Two-dimensional H₂⁺ at a bond length of 0.8, odd in z: a lower bound from the local energy, built term by term

An electron moves in the xz plane around two fixed nuclei on the z axis: A, of charge 1, at z = −0.4, and B, of charge 1, at z = 0.4. Its distances are a from A and b from B. E is the lowest level that is odd in z. In atomic units, without the constant Coulomb energy between A and B,
  H = −∇²/2 + V, with V = −1/a − 1/b.
A large variational calculation gives E ≈ −1.75816 (computed), and the continuum for this symmetry starts at 0. The task is to prove a lower bound without a basis set.

Use the elliptic coordinates λ = 5(a + b)/4 and μ = 5(a − b)/4, and let p = λ² − μ², so that λ ≥ 1, −1 ≤ μ ≤ 1 and V = −5λ/p. The lowest state is unique and has no nodes beyond those that its symmetry forces, so it is χ times a function of λ and μ that is even in μ, where χ = z. As ∇²χ = 0, ∇²(χf) = χΔf, where Δf = ∇²f + 2∇χ·∇f/χ. Then
  |∇λ|² = 25(λ² − 1)/(4p), |∇μ|² = 25(1 − μ²)/(4p), ∇λ·∇μ = 0, Δλ = 75λ/(4p) − 25/(2λp), Δμ = 25/(2μp) − 75μ/(4p).

The local energy of φ = χ exp(−S) is
  W = Hφ/φ = V + ΔS/2 − |∇S|²/2.
For any state ψ of this form, integration by parts gives ⟨ψ|H − W|ψ⟩ = ∫|∇ψ − ψ∇φ/φ|²/2 ≥ 0, so E ≥ inf W (Barta's inequality). Here S must be finite inside the region. It may have cusps, but no kink across a line, which would add a delta function to W. W is concave in the coefficients of S, so optimizing them is a convex problem with one constraint for each configuration, and only a few constraints are active. Adding a multiple of f to S changes W at the rate Δf/2 − ∇S·∇f. It can raise the best bound by at most its coefficient times the sum of these rates, weighted by the active constraints' Lagrange multipliers. Limits are for ε → 0⁺. Where W diverges, the constraint is that its leading coefficient is not negative, and the rates are those of that coefficient. The rates use the printed coefficients. Multipliers and optimized values are only computed. The multipliers add up to 1, apart from those where W diverges, and negligible ones are left out. “Proved” means that W ≥ the bound, with its denominators cleared, was verified rigorously for all configurations by Bernstein subdivision. Proved bounds are rounded down, and the gaps and their percentages come from the bounds and E as printed.

Start with S = αλ, for which
  W = −25α/(4λp) − 25α²(λ² − 1)/(8p) + 5(15α − 8)λ/(8p).
With α = 1.6, E ≥ −8 is proved, which leaves a gap of 6.2 to the computed E.
At the optimum, the active constraints are:
  (1) λ = 1/ε + 1, μ = 0 (far away, in the midplane): W → −25α²/8, multiplier 1
  (2) λ = 1 + ε, μ = 1 (at B): εW → 25α/16 − 5/2, multiplier 6.4

Each new term comes from a scan of simple ones, with constants sized from the variational wave function. Every candidate in turn is added, with all the coefficients roughly optimized, and one is picked by how much of the gap it closes, with a penalty for a long Δf. The other candidates shown are sampled afterwards, favouring those that gain, but leaving out any that beat it or nearly tie. Pairs of the candidates shown are tried too, though some may be skipped. A pair is kept only if it looks clearly better than those tried that include the term picked and have no tiny coefficient. The search also tries dropping a term that it added earlier, or changing any constant in it. These tries are reported only when they are adopted.

Round 1. About 30 candidates are tried for a term βf, including these:
  f = μ⁴/λ², Δf = 25(10μ²/λ² − μ⁴/λ⁴ − 12μ⁴/λ²)/(2p).
  f = λ², Δf = 25(4λ² − 3)/(2p). It makes ε²W → −25β²/2 at λ = 1/ε + 1, μ = 0, so β = 0.
  f = ln(λ), Δf = 25(2 − 1/λ²)/(4p).
  f = 1/λ², Δf = −25/(2λ⁴p).
With all the coefficients optimized again:
  f | rates at (1), (2) | weighted sum | best β | bound
  μ⁴/λ² | 0, −9.4 | −60 | −0.078 | −4.9
  ln(λ) | 0, 1.6 | 10 | 0.85 | −2.2
  1/λ² | 0, −3.1 | −20 | −0.36 | −3.6
Keep ln(λ), so that S = αλ + β ln(λ).
With β = 0.85 and α = 0.75, E ≥ −2.2 is proved, which leaves a gap of 0.44.
At the optimum, the active constraints are:
  (1) λ = 1.9, μ = 1 (on the axis, 0.36 from B): multiplier 1
  (2) λ = 1 + ε, μ = 1 (at B): εW → 25α/16 + 25β/16 − 5/2, multiplier 1.2
Constraint (1) lies on μ = 1, where
  W = −25β/(8λ²) − 25β/(4λ²(λ² − 1)) − 25α/(4λ(λ² − 1)) + 75β/(8(λ² − 1)) + 5(15α − 8)λ/(8(λ² − 1)) − 25(β/λ + α)²/8.

Round 2. About 30 candidates are tried for a term γf, including these:
  f = ln(2 + λ²), Δf = (50(4λ² − 3)/(2 + λ²) + 100(λ² − λ⁴)/(2 + λ²)²)/(4p).
  f = 1/λ, Δf = −25/(4λp).
  f = μ²/λ, Δf = 75(2/λ − 3μ²/λ)/(4p).
  f = ln(20 + λ² − μ²), Δf = (100(λ² − μ² − λ⁴ + μ⁴)/(20 + λ² − μ²)² − 100(3 − 2λ² − 2μ²)/(20 + λ² − μ²))/(4p).
With all the coefficients optimized again:
  f | rates at (1), (2) | weighted sum | best γ | bound
  ln(2 + λ²) | −1.6, 1.0 | −0.4 | −0.10 | −2.16
  1/λ | 1.44, −1.56 | −0.43 | −0.096 | −2.16
  μ²/λ | 0.18, −4.7 | −5.5 | −0.066 | −1.87
  ln(20 + λ² − μ²) | −0.028, 0.31 | 0.34 | 1.4 | −1.82
Keep ln(20 + λ² − μ²), so that S = αλ + β ln(λ) + γ ln(20 + λ² − μ²).
With γ = 1.42, β = 1.04 and α = 0.296, E ≥ −1.818 is proved, which leaves a gap of 0.060.
At the optimum, the active constraints are:
  (1) λ = 3.6, μ = 1 (on the axis, 1.0 from B): multiplier 0.52
  (2) λ = 1.23, μ = 0.91 (0.13 from B): multiplier 0.48

Round 3. About 25 candidates are tried for a term δf, including these:
  f = μ⁴/λ².
  f = μ⁶, Δf = 75(7μ⁴ − 8μ⁶)/(2p).
  f = λμ², Δf = 25(6λ − 2μ²/λ − 5λμ²)/(4p).
  f = ln(2 − μ²), Δf = (50(4μ² − 3)/(2 − μ²) + 100(μ⁴ − μ²)/(2 − μ²)²)/(4p).
  f = 1/λ.
  f = 1/λ².
With all the coefficients optimized again:
  f | rates at (1), (2) | weighted sum | best δ | bound
  μ⁴/λ² | 0.16, 2.5 | 1.3 | 0.0040 | −1.812
  μ⁶ | −1.6, 7.8 | 2.9 | 0.00077 | −1.815
  λμ² | −4.9, −0.35 | −2.7 | −0.0098 | −1.792
  ln(2 − μ²) | 0.52, 0.24 | 0.39 | 0.032 | −1.810
  1/λ | 0.36, 0.34 | 0.35 | 0.11 | −1.791
  1/λ² | 0.24, 2.6 | 1.4 | 0.025 | −1.792
Keep 1/λ, so that S = αλ + β ln(λ) + γ ln(20 + λ² − μ²) + δ/λ.
With δ = 0.1, γ = 1.42, β = 1.175 and α = 0.2484, E ≥ −1.792 is proved, which leaves a gap of 0.034.
At the optimum, the active constraints are:
  (1) λ = 3.04, μ = 1 (on the axis, 0.82 from B): multiplier 0.5
  (2) λ = 1.4, μ = 0.92 (0.19 from B): multiplier 0.41
  (3) λ = 1, μ = 0.8 (between A and B, 0.080 from B): multiplier 0.09
Constraint (3) lies on λ = 1, where
  W = 5(5α + 5β − 5δ − 8)/(8(1 − μ²)) − 25γ/(4(1 − μ²)(21 − μ²)) + 75γμ²/(4(1 − μ²)(21 − μ²)) − 25γ/(4(21 − μ²)) − 25(γ² + γ)μ²/(2(21 − μ²)²).

Round 4. About 18 candidates are tried for a term ηf, including these:
  f = μ²/λ.
  f = λμ².
  f = ln(λ² + μ²), Δf = 25(1 + λ² + μ²)/(λ² + μ²)².
  f = μ⁶.
  f = μ⁴/λ².
  f = μ²/(2 + μ²), Δf = −75(3μ² − 2)/((2 + μ²)³(λ² − μ²)).
With all the coefficients optimized again:
  f | rates at (1), (2), (3) | weighted sum | best η | bound
  μ²/λ | 0.25, −0.25, 3.2 | 0.31 | 0.0048 | −1.790
  λμ² | −4.9, −1.8, 14 | −1.9 | −0.0092 | −1.776
  ln(λ² + μ²) | −2.11, −0.474, 12.9 | −0.088 | no gain (meaning under about 1% of what is left to gain)
  μ⁶ | −2.3, 3.2, 41 | 3.9 | 0.00041 | −1.790
  μ⁴/λ² | 0.24, 2.2, 20 | 2.8 | 0.0024 | −1.785
  μ²/(2 + μ²) | −0.17, −0.74, 0.77 | −0.32 | −0.013 | −1.787
Keep λμ², so that S = αλ + β ln(λ) + γ ln(20 + λ² − μ²) + δ/λ + ηλμ².
With η = −0.009, δ = 0.07, γ = 1.2, β = 1.092 and α = 0.3306, E ≥ −1.7766 is proved, which leaves a gap of 0.018.

In all, S = 0.3306λ + 1.092 ln(λ) + 1.2 ln(20 + λ² − μ²) + 0.07/λ − 0.009λμ²
gives E ≥ −1.7766. The gap is 0.30% of the first one, and 1.0% of the binding energy. Optimized, all the terms give −1.7762, and leaving out one that was added earlier would give:
  without ln(λ): −2.23
  without ln(20 + λ² − μ²): −1.97
  without 1/λ: −1.792